⁵⁹Cu in the p3/2–f5/2–p1/2 shell model with pairing and quadrupole forces, spin 11/2

⁵⁹Cu is modelled as one proton and two neutrons outside an inert ⁵⁶Ni core, in the finite basis of the orbits 1p3/2, 0f5/2 and 1p1/2 at ε = 0, 0.8 and 1.1 MeV. They interact only through isovector pairing of time-reversed states, with G = 0.3 MeV (so that a J = 0 pair in one orbit gains (j + ½)G), and the force −0.05 MeV·(r₁r₂/b²)² P₂(cos θ₁₂) between distinct nucleons, for oscillator orbitals of length b. Bound E, the lowest of the 6 levels with spin I = 11/2.

Bounds are rounded outwards (lower ones down, upper ones up). Gaps come from the printed numbers.

Diagonal elements of the interaction V, in MeV:
p3/2–p3/2, J = 0…3: −0.80, −0.04, 0.12, −0.04
p3/2–f5/2, J = 1…4: −0.17, 0.05, 0.10, −0.07 (T = 0) and −0.15, −0.004, 0.15, −0.04 (T = 1)
p3/2–p1/2, J = 1, 2: −0.20, −0.04 (T = 0) and 0.20, 0.04 (T = 1)
f5/2–f5/2, J = 0…5: −1.13, −0.15, −0.02, 0.10, 0.12, −0.08
f5/2–p1/2, J = 2, 3: 0.03, −0.14 (T = 0) and −0.03, 0.14 (T = 1)
p1/2–p1/2, J = 0, 1: −0.30, 0
Between J = 0 pairs in p3/2, f5/2, p1/2, V ≈ [−0.80, −0.78, −0.71; −0.78, −1.13, −0.76; −0.71, −0.76, −0.30].

Average over all determinants of protons (p3/2)¹, neutrons (p3/2)². Pair counts times means of the unrounded V, isospin 0 then 1, are 1.25·(−0.041) + 1.75·(−0.033) for p3/2–p3/2. With Σε = 0, this centroid, taken without regard to spin, is −0.11.

H is the sum over 3 pairs of V + (ε₁ + ε₂)/2, whose lowest eigenvalues, with their (J, T), are at least −1.794 (0, 1), −0.189 (1, 0), −0.051 (3, 0) and 0.030 (2, 1). So E ≥ 3·(−1.794) ≥ −5.39.

Minimizing ⟨H⟩ over two-body density matrices that obey necessary conditions gives a lower bound. Coupled to good angular momentum, the matrix has 63 entries, with ⟨I²⟩ = 143/4 (which fixes the spin only on average) and ⟨T²⟩ ≥ 3/4. D, Q and G require ⟨O†O⟩ ≥ 0 for O = aa, a†a† and a†a, and T1 and T2 require ⟨O†O + OO†⟩ ≥ 0 for a†a†a† and a†a†a, in blocks labelled by the rank and isospin of O. Where a row's optimum clearly violates a block not yet imposed, one is named.
conditions | blocks, largest size | E ≥ | gap | violated eigenvalue | time
D | 10, 5 | −0.35 | 43% | G(0, 1): −0.073 | 20 ms
DQ | 20, 5 | −0.35 | 43% | G(0, 1): −0.073 | 30 ms
DG | 22, 8 | 0.01 | 28% | T2(3/2, 1/2): −0.025 | 50 ms
DQG | 32, 8 | 0.01 | 28% | T2(3/2, 1/2): −0.025 | 60 ms
+T1 | 45, 22 | 0.01 | 28% | T2(3/2, 1/2): −0.025 | 0.2 s
+T2 | 60, 66 | 0.15 | 22% | – | 1 s
From above, diagonalization (8 states, 7 ms) gives 0.65. So 0.15 ≤ E ≤ 0.65 MeV, with the lower bound from the +T2 row, whose own certificate isn't printed. Gaps to that upper bound are shares of 2.31 MeV, the depth of V's lowest eigenvalue.

In the trial state, the DQG certificate's squares make up its gap of 0.64 MeV (G 58%, D 42%). Of its 12 G blocks, these matter most. Listed, from unrounded values, are the lowest eigenvalue at the DQ optimum, the MeV lost if the block is dropped, its squares' value in the trial state, and the main transitions in its leading square.
block | eigenvalue | loss | value | transitions
(0, 1) | −0.07 | 0.069 | 0.28 | 100% f5/2→f5/2
(1, 0) | −0.04 | 0.046 | 0.08 | 99% p1/2→p1/2

The orbits' occupations (uncertified), and the number of pairs in the fullest J = 0 isotriplet:
optimum | p3/2 | f5/2 | p1/2 | pairs
DQ | 0.83 | 2.00 | 0.17 | 0.92
DQG | 1.00 | 1.91 | 0.09 | 0.67
+T1 | 1.00 | 1.91 | 0.09 | 0.67
+T2 | 1.20 | 1.73 | 0.07 | 0.55
diagonalization | 1.98 | 1.02 | <0.001 | 0

With ⟨H⟩ ≤ 0.65 added, the last rung proves that the lowest state has, on average, 0.48 to 2.00 nucleons in p3/2, 1.00 to 2.43 in f5/2 and 0.00 to 0.50 in p1/2. So p3/2 holds at least 1.00 fewer than the 3 of simple filling.